A one-dimensional complex A₂B₂ with contact forces

The real line holds two bosons A of mass 2 and charge −1 and two bosons B of mass 1 and charge 2. H = Σpᵢ²/2mᵢ + Σgᵢⱼδ(xᵢ − xⱼ) over six pairs (ħ = 1), with the charges' products g(AA) = 1, g(AB) = −2 and g(BB) = 4. Is A₂B₂ stable, and where is the bottom E of its spectrum?

Decimal bounds, including those on the margin of stability, are rounded outwards (lower ones down, upper ones up). Percentages come from the printed bounds.

A pair of reduced mass μ has the cusp exp(−κ|x|), with κ = −μg: κ(AA) = −1 × 1 = −1, κ(AB) = 2 × 2/3 = 4/3 and κ(BB) = −4 × 1/2 = −2. So AB is bound at −½ × 4/3 × 2 = −4/3.

Hall–Post: the internal kinetic energy is the sum of the pairs' relative ones with weights (mᵢ + mⱼ)/6, and each weight divides that pair's energy. Dropping the AA and BB repulsion leaves E ≥ −4 × (4/3)/(1/2) = −32/3 ≥ −10.6667.

Barta: E is at least the least Hψ/ψ of any positive ψ. The product ψ of the six cusps cancels every δ, and decays in each gap at the rate a = Σκ of the pairs spanning it. With vᵢ = −∂ᵢ ln ψ/mᵢ, the four orderings up to reflection have
ordering | a | v | Hψ/ψ = −Σ½mv²
AABB | 5/3, 16/3, 2/3 | −5/6, −11/6, 14/3, 2/3 | −25/36 − 121/36 − 98/9 − 2/9 = −91/6
ABAB | 5/3, −1/3, 2/3 | −5/6, 2, −1/2, 2/3 | −25/36 − 2 − 1/4 − 2/9 = −19/6
ABBA | 5/3, −1/3, 5/3 | −5/6, 2, −2, 5/6 | −25/36 − 2 − 2 − 25/36 = −97/18
BAAB | 2/3, −1/3, 2/3 | −2/3, 1/2, −1/2, 2/3 | −2/9 − 1/4 − 1/4 − 2/9 = −17/18
The least value, in AABB, proves E ≥ −91/6 ≥ −15.1667. The rate between AB and AB is −1/3, so ψ is not normalizable and is no trial state.

The v need not be a gradient. Squaring ∂ᵢ + mᵢvᵢ proves E ≥ −max Σ½mv² whenever the separation speeds of two neighbours, before and after their exchange, add up to at least −2g: −2 for AA, 4 for AB and −8 for BB. The optimum rounds to this, with v reversed and negated in mirror images.
ordering | v | Σ½mv²
AABB | −0.12, −1.12, 2.47, 0 | 4.31925
ABAB | −1.48, 0.07, 0.48, 1.94 | 4.30505
ABBA | −0.84, 1.7, −1.69, 0.85 | 4.30115
BAAB | −1.95, 0.5, −0.5, 1.95 | 4.3025
In AABB, for instance, AA has 2 × (−1) = −2, AB has 3.59 + 0.41 = 4 with ABAB and BB has 2 × (−2.47) = −4.94. Hence E ≥ −4.31925.

For an upper bound, let the rate in a gap depend freely on the two groups that it separates: a = 2 for A–AB₂, 1.4 for B–A₂B, 4.4 for A₂–B₂ and 0.94 for AB–AB.
ordering | probability | v | Σ½mv² | contacts Σga
AABB | 0.0938 | −1, −1.2, 3, 1.4 | 7.920 | 2 − 8.8 + 5.6 = −1.2
ABAB | 0.4390 | −1, 1.06, −0.23, 1.4 | 2.595 | −4 − 1.88 − 2.8 = −8.68
ABBA | 0.1536 | −1, 1.06, −1.06, 1 | 3.124 | −4 + 3.76 − 4 = −4.24
BAAB | 0.3136 | −1.4, 0.23, −0.23, 1.4 | 2.066 | −2.8 + 0.94 − 2.8 = −4.66
The unrounded entries give E ≤ −3.0261, and sums of 3, 8 and 24 such functions, with identical particles told apart and then symmetrized, give −3.1261, −3.2184 and −3.2659 (1.5 s).

Against E ≤ −3.2659, relative gaps are 227% for Hall–Post, 364% for Barta and 32% for the unrounded v, whose bound is −4.3086 (10 ms). Dropping the AA repulsion lowers that to −4.927. Dropping the BB repulsion lowers that to −5.874. Uncertified, the optimum's multipliers (and the trial state) give probability 0.285 (0.449) to ABAB, 0.217 (0.262) to BAAB and 0.335 (0.157) to AABB, the trial state's three likeliest orderings, while ⟨δ⟩ is 0.28 (0.51) for AA, 1.11 (0.99) for AB and under 0.01 (0.24) for BB.

The same bound on the fragments gives thresholds of at least −2.6894 for B + A₂B, −8/3 for AB + AB, at least −2.1436 for A + AB₂ and 0 for A₂ + B₂. So A₂B₂ is stable, by at least 0.5765, or about 18% of |E|.